Lower bounds from smaller clusters, for charges (+2, +1, −1, −1, −2) of masses (1, 1, 1, 1, 1) in a plane

Five point charges move in a continuous plane, with H = Σ pᵢ²/2mᵢ + Σᵢ<ⱼ qᵢqⱼ/rᵢⱼ and ħ = 1. Particles 1 to 5 have charges +2, +1, −1, −1, −2 and masses 1, 1, 1, 1, 1. E is the bottom of the spectrum, at zero total momentum, with identical particles symmetric in space. Labels such as 13 name groups of particles. Bound E by splitting H.

Bounds are rounded outwards (lower ones down, upper ones up). Gaps, and percentages of them, come from the printed numbers.

If H is split into pieces, E is at least the sum of their ground energies. An attraction −g/r with kinetic energy νk²/2, where the momentum k is conjugate to the separation, has the ground energy −2g²/ν. An isolated pair has ν = 1/mᵢ + 1/mⱼ:
attracting pairs | g | ν | energy alone
13, 14 | 2 | 2 | −4
15 | 4 | 2 | −16
23, 24 | 1 | 2 | −1
25 | 2 | 2 | −4

Drop the repulsions (12, 34, 35, 45) and divide each particle's kinetic energy equally among its attractions. Rounded down, the pairs get ν₁₃ = ν₁₄ = ν₁₅ = ν₂₃ = ν₂₄ = ν₂₅ = 5/6, so E ≥ −2[3 × 4/(5/6) + 16/(5/6) + 2 × 1/(5/6)] = −72.000. Better, particle 1 gives 0.09 to 13, 0.09 to 14 and 0.82 to 15; 2 gives 0.16 to 23, 0.16 to 24 and 0.68 to 25; 3 gives 0.74 to 13 and 0.26 to 23; 4 gives 0.74 to 14 and 0.26 to 24; 5 gives 0.85 to 15 and 0.15 to 25. Then ν₁₃ = ν₁₄ = ν₂₅ = 0.83; ν₁₅ = 1.67; ν₂₃ = ν₂₄ = 0.42, and E ≥ −2[3 × 4/0.83 + 16/1.67 + 2 × 1/0.42] ≥ −57.602.

At zero total momentum p₁ can be eliminated, and any combination Σcₙpₙ with cⱼ − cᵢ = 1 (and c₁ = 0) is conjugate to the separation of i and j. A semidefinite program picks
k₁₃ = 0.341p₂ + p₃ + 0.261p₄ + 0.187p₅, ν₁₃ = 1.355
k₁₄ = 0.341p₂ + 0.261p₃ + p₄ + 0.187p₅, ν₁₄ = 1.355
k₁₅ = 0.553p₂ + 0.408p₃ + 0.408p₄ + p₅, ν₁₅ = 1.834
k₂₃ = −0.481p₂ + 0.519p₃ − 0.063p₄ − 0.052p₅, ν₂₃ = 0.763
k₂₄ = −0.481p₂ − 0.063p₃ + 0.519p₄ − 0.052p₅, ν₂₄ = 0.763
k₂₅ = −0.773p₂ − 0.171p₃ − 0.171p₄ + 0.227p₅, ν₂₅ = 1.287
To three decimals, Σνk² is 1.998p₂² + 1.999p₃² + 1.999p₄² + 1.999p₅² + 1.998p₂·p₃ + 1.998p₂·p₄ + 1.999p₂·p₅ + 2.001p₃·p₄ + 1.999p₃·p₅ + 1.999p₄·p₅, and twice the kinetic energy is 2p₂² + 2p₃² + 2p₄² + 2p₅² + 2p₂·p₃ + 2p₂·p₄ + 2p₂·p₅ + 2p₃·p₄ + 2p₃·p₅ + 2p₄·p₅. Unrounded, the latter minus the former is positive semidefinite. So E ≥ −2[2 × 4/1.355 + 16/1.834 + 2 × 1/0.763 + 4/1.287] ≥ −40.715.

A triple can also keep part of a repulsion. Each takes a positive part of the kinetic form, which fixes its three ν (rounded here, with their shares of the isolated values; the rest of each is spent in triples that lack that pair). Its energy is at least inf (hφ)/φ for its Hamiltonian h and any φ > 0 (Barta). Here log φ is a polynomial of 255 terms in compactified distances, and Bernstein expansions verify the infimum. With optimized shares:
135 (and likewise 145): potential −2/r₁₃ − 1.26/r₁₅ + 2/r₃₅, with ν₁₃ = 1.5374 (77%), ν₁₅ = 0.6246 (31%), ν₃₅ = 0.7144 (36%). Its pair 13 alone would have −5.204, and the triple is above −5.3902.
234: potential −1/r₂₃ − 1/r₂₄ + 1/r₃₄, with ν₂₃ = 1.255 (63%), ν₂₄ = 1.255 (63%), ν₃₄ = 0.365 (18%). Its pair 23 alone would have −1.594, and the triple is above −1.9008.
125: potential −1.48/r₁₅ − 2/r₂₅ + 2/r₁₂, with ν₁₅ = 0.7463 (37%), ν₂₅ = 1.4714 (74%), ν₁₂ = 0.5289 (26%). Its pair 15 alone would have −5.870, and the triple is above −6.2938.
No attraction goes to 134, 235, 245, 123 or 124. So E ≥ −2 × 5.3902 − 1.9008 − 6.2938 ≥ −18.975.

From above, 300 correlated Gaussians give E ≤ −17.254, in ball arithmetic. Relative to that energy:
pieces | E ≥ | gap | seconds
pairs, equal shares | −72.000 | 317% | –
pairs, tuned shares | −57.602 | 234% | –
pairs, mixed momenta | −40.715 | 136% | 0.03
triples | −18.975 | 10% | 150
Thus −18.975 ≤ E ≤ −17.254, from the row for triples. Triples close 93% of the gap that pairs leave.

The rest is uncertified. The triples' own trial energies add up to −18.690, so up to about 17% of their gap comes from bounding them, and the rest from the splitting. With the repulsions dropped, the best triples would give about −39.4. In the Gaussian state the repulsion is 2.36 (12), 0.708 (34) and 3.98 (35, 45), or 30% of the pairs' gap of 23.461. Each triple's mean in that state exceeds its bound. The last column is the loss, relative to |E|, of the best splitting without that triple and its copies.
triple | mean | excess, over all copies | loss without it
135 (×2) | −4.9746 | 0.8312 | 40%
234 | −1.4883 | 0.4125 | 5.9%
125 | −5.8172 | 0.4766 | 23%

The relaxations' optimal ⟨1/r⟩, beside the Gaussian state's:
pairs | coupling | pairs' optimum | triples' optimum | Gaussians
12 | +2 | dropped | 1.7 | 1.18
13, 14 | −2 | 5.90 | 2.4 | 1.13
15 | −4 | 8.72 | 6.9 | 7.82
23, 24 | −1 | 5.24 | 2.4 | 1.52
25 | −2 | 6.22 | 2.8 | 1.36
34 | +1 | dropped | 1.1 | 0.708
35, 45 | +2 | dropped | 1.4 | 0.995